A sum of squares for the transverse-field Ising model on a tree of five sites

Each site has a spin ½ with Pauli matrices X, Y, Z, and a string is a product of these. Enclose the lowest eigenvalue E₀ of
  (a) H = 4Z₁Z₂ + 4Z₂Z₃ + Z₂Z₄ + Z₄Z₅ − X₁ − X₂ − X₃ − 2X₄ − 2X₅
  (b) H = Z₁Z₂ + Z₂Z₃ + Z₂Z₄ + Z₄Z₅ − X₁ − 3X₂ − X₃ − X₄ − X₅

Bounds are rounded outwards (lower ones down, upper ones up). Unless stated otherwise, percentages come from the rounded numbers as printed.

(a) Giving each term its own lowest eigenvalue, E₀ ≥ −17. The aim is to write the energy as a constant plus squares A†A, whose means cannot be negative. H is unchanged by the site permutation (1 3). Average the ground state over the group that this generates, and write ≃ between operators that then have equal means. Then H ≃ 8Z₁Z₂ + Z₂Z₄ + Z₄Z₅ − 2X₁ − X₂ − 2X₄ − 2X₅. In A†A, two strings with real coefficients leave a cross term only if they commute, and a relative factor i reverses that. Take
  A₁ = 3 − 2X₁ + 3iZ₁Y₂ − 3iY₂Z₃ − 3Z₁Z₃
    A₁†A₁ = 40 − 12X₁ − 36Z₁Z₃ − 12Y₁Y₂
  A₂ = 2Z₂Z₄ + X₄ − 2iZ₂Y₄
    A₂†A₂ = 9 − 8X₄ + 4Z₂Z₄
  A₃ = 2 + Z₄Z₅ − 2X₅
    A₃² = 9 + 4Z₄Z₅ − 8X₅
  A₄ = Z₁ + 8Z₂ + 7Z₃ − iY₂ − 2iY₃
    A₄†A₄ = 119 + 16Z₁Z₂ + 14Z₁Z₃ + 112Z₂Z₃ − 16X₂ − 28X₃ + 4Y₂Y₃ ≃ 119 + 128Z₁Z₂ + 14Z₁Z₃ − 16X₂ − 28X₁ + 4Y₁Y₂
Let W = A₁†A₁ + 12A₂†A₂ + 12A₃² + 3A₄†A₄, and compare it with the energy term by term:
operator | coefficient in W | in 48H
Z₁Z₂ | 3·128 = 384 | 384
Z₂Z₄ | 12·4 = 48 | 48
Z₄Z₅ | 12·4 = 48 | 48
X₁ | −12 + 3·(−28) = −96 | −96
X₂ | 3·(−16) = −48 | −48
X₄ | 12·(−8) = −96 | −96
X₅ | 12·(−8) = −96 | −96
Z₁Z₃ | −36 + 3·14 = 6 | 0
Y₁Y₂ | −12 + 3·4 = 0 | 0
1 | 40 + 12·9 + 12·9 + 3·119 = 613 | 0
So 48H ≃ W − 613 − 6Z₁Z₃. As ⟨W⟩ ≥ 0 and no string's mean exceeds 1 in size, E₀ ≥ (−613 − 6)/48 = −619/48 ≥ −12.8959.

For an upper bound, take these blocks side by side (unnormalized, with Z = 1 on ↑):
  7|↑↓↑⟩ + |↑↓↓⟩ + |↓↓↑⟩ on sites 1, 2 and 3, with ⟨X₁⟩ = ⟨X₃⟩ = 14/51, ⟨X₂⟩ = 0, ⟨Z₂⟩ = −1, ⟨Z₁Z₂⟩ = ⟨Z₂Z₃⟩ = −49/51
  3|↑↑⟩ + 4|↑↓⟩ + 2|↓↑⟩ + 2|↓↓⟩ on sites 4 and 5, with ⟨X₄⟩ = 28/33, ⟨Z₄⟩ = 17/33, ⟨X₅⟩ = 32/33, ⟨Z₄Z₅⟩ = −7/33
A term's mean is the product of its parts' means in the blocks. This gives ⟨H⟩ = 4·(−49/51) + 4·(−49/51) + (−1)·(17/33) − 7/33 − 14/51 − 14/51 − 2·(28/33) − 2·(32/33) = −2356/187 ≤ −12.5989.

Hence −12.8959 ≤ E₀ ≤ −12.5989, a gap of 2.4% of the trial energy's depth below the spectrum's mean (at 0). Numerically (uncertified) E₀ ≈ −12.7389, so the lower bound has 53% of the slack. Of the unrounded lower bound's slack in the ground state, in shares rounded to add up, the squares in turn hold 8%, 41%, 39%, 6%, and the leftover terms 6%.

(b) Term by term, E₀ ≥ −11. Average as before. Then H ≃ 2Z₁Z₂ + Z₂Z₄ + Z₄Z₅ − 2X₁ − 3X₂ − X₄ − X₅. Take
  A₁ = Z₂Z₄ + 2X₁ − 3X₂ + 3iY₂Z₃ − 2iZ₂Y₃ + Z₁Z₄
    A₁†A₁ = 28 + 4X₁Z₂Z₄ + 6X₂Z₃Z₄ + 2Z₁Z₂ − 12X₁X₂ + 18Z₂Z₃ + 12Y₂Y₃ − 6Z₁X₂Z₄ − 12X₂X₃ ≃ 28 + 4X₁Z₂Z₄ + 20Z₁Z₂ − 24X₁X₂ + 12Y₁Y₂
  A₂ = 10 + 2Z₁Z₂ + Z₂Z₄ − 4X₁ − 6X₂ + 2iZ₂Y₃
    A₂†A₂ = 161 + 40Z₁Z₂ + 20Z₂Z₄ − 80X₁ − 120X₂ + 4Z₁Z₄ − 8X₁Z₂Z₄ + 48X₁X₂ − 24Y₂Y₃ ≃ 161 + 40Z₁Z₂ + 20Z₂Z₄ − 80X₁ − 120X₂ + 4Z₁Z₄ − 8X₁Z₂Z₄ + 48X₁X₂ − 24Y₁Y₂
  A₃ = 5 + 2Z₄Z₅ − 4X₅ − Z₂Z₅
    A₃² = 46 + 20Z₄Z₅ − 40X₅ − 10Z₂Z₅ − 4Z₂Z₄
  A₄ = Z₂ + 2Z₄ + Z₅ − 2iY₄
    A₄†A₄ = 10 + 4Z₂Z₄ + 2Z₂Z₅ + 4Z₄Z₅ − 8X₄
Let W = 2A₁†A₁ + A₂†A₂ + A₃² + 5A₄†A₄:
operator | in W | in 40H
Z₁Z₂ | 2·20 + 40 = 80 | 80
Z₂Z₄ | 20 − 4 + 5·4 = 36 | 40
Z₄Z₅ | 20 + 5·4 = 40 | 40
X₁ | −80 | −80
X₂ | −120 | −120
X₄ | 5·(−8) = −40 | −40
X₅ | −40 | −40
X₁Z₂Z₄ | 2·4 − 8 = 0 | 0
X₁X₂ | 2·(−24) + 48 = 0 | 0
Y₁Y₂ | 2·12 − 24 = 0 | 0
Z₁Z₄ | 4 | 0
Z₂Z₅ | −10 + 5·2 = 0 | 0
1 | 2·28 + 161 + 46 + 5·10 = 313 | 0
So 40H ≃ W − 313 + 4Z₂Z₄ − 4Z₁Z₄. Thus E₀ ≥ (−313 − 4 − 4)/40 = −8.025.

For an upper bound, start from the state with X₁ = X₂ = X₃ = X₄ = X₅ = 1. With c = cos θ and s = sin θ, U = exp(iθG/2) has U†PU = cP + i·sPG if P anticommutes with G. Apply U in turn for
  G = Y₄Z₅, c₁ = 15/17, s₁ = −8/17
  G = Y₂Z₄, c₂ = 24/25, s₂ = −7/25
  G = Z₂Y₃, c₃ = 24/25, s₃ = −7/25
  G = Y₁Z₂, c₄ = 24/25, s₄ = −7/25
Only products of the fixed strings have nonzero means in the starting state, so ⟨Z₁Z₂⟩ = s₄ = −7/25, ⟨Z₂Z₃⟩ = s₃ = −7/25, ⟨Z₂Z₄⟩ = s₂ = −7/25, ⟨Z₄Z₅⟩ = s₁ = −8/17, ⟨X₁⟩ = c₄ = 24/25, ⟨X₂⟩ = c₂c₃c₄ = 13824/15625, ⟨X₃⟩ = c₃ = 24/25, ⟨X₄⟩ = c₁c₂ = 72/85, ⟨X₅⟩ = c₁ = 15/17. This gives ⟨H⟩ = −7/25 − 7/25 − 7/25 − 8/17 − 24/25 − 3·(13824/15625) − 24/25 − 72/85 − 15/17 ≤ −7.6142.

Hence −8.025 ≤ E₀ ≤ −7.6142, a gap of 5.4% of the trial energy's depth below the spectrum's mean (at 0). Numerically E₀ ≈ −7.6489, so the lower bound has 92% of the slack. The squares hold 26%, 11%, 5%, 18%, and the leftover terms 40%.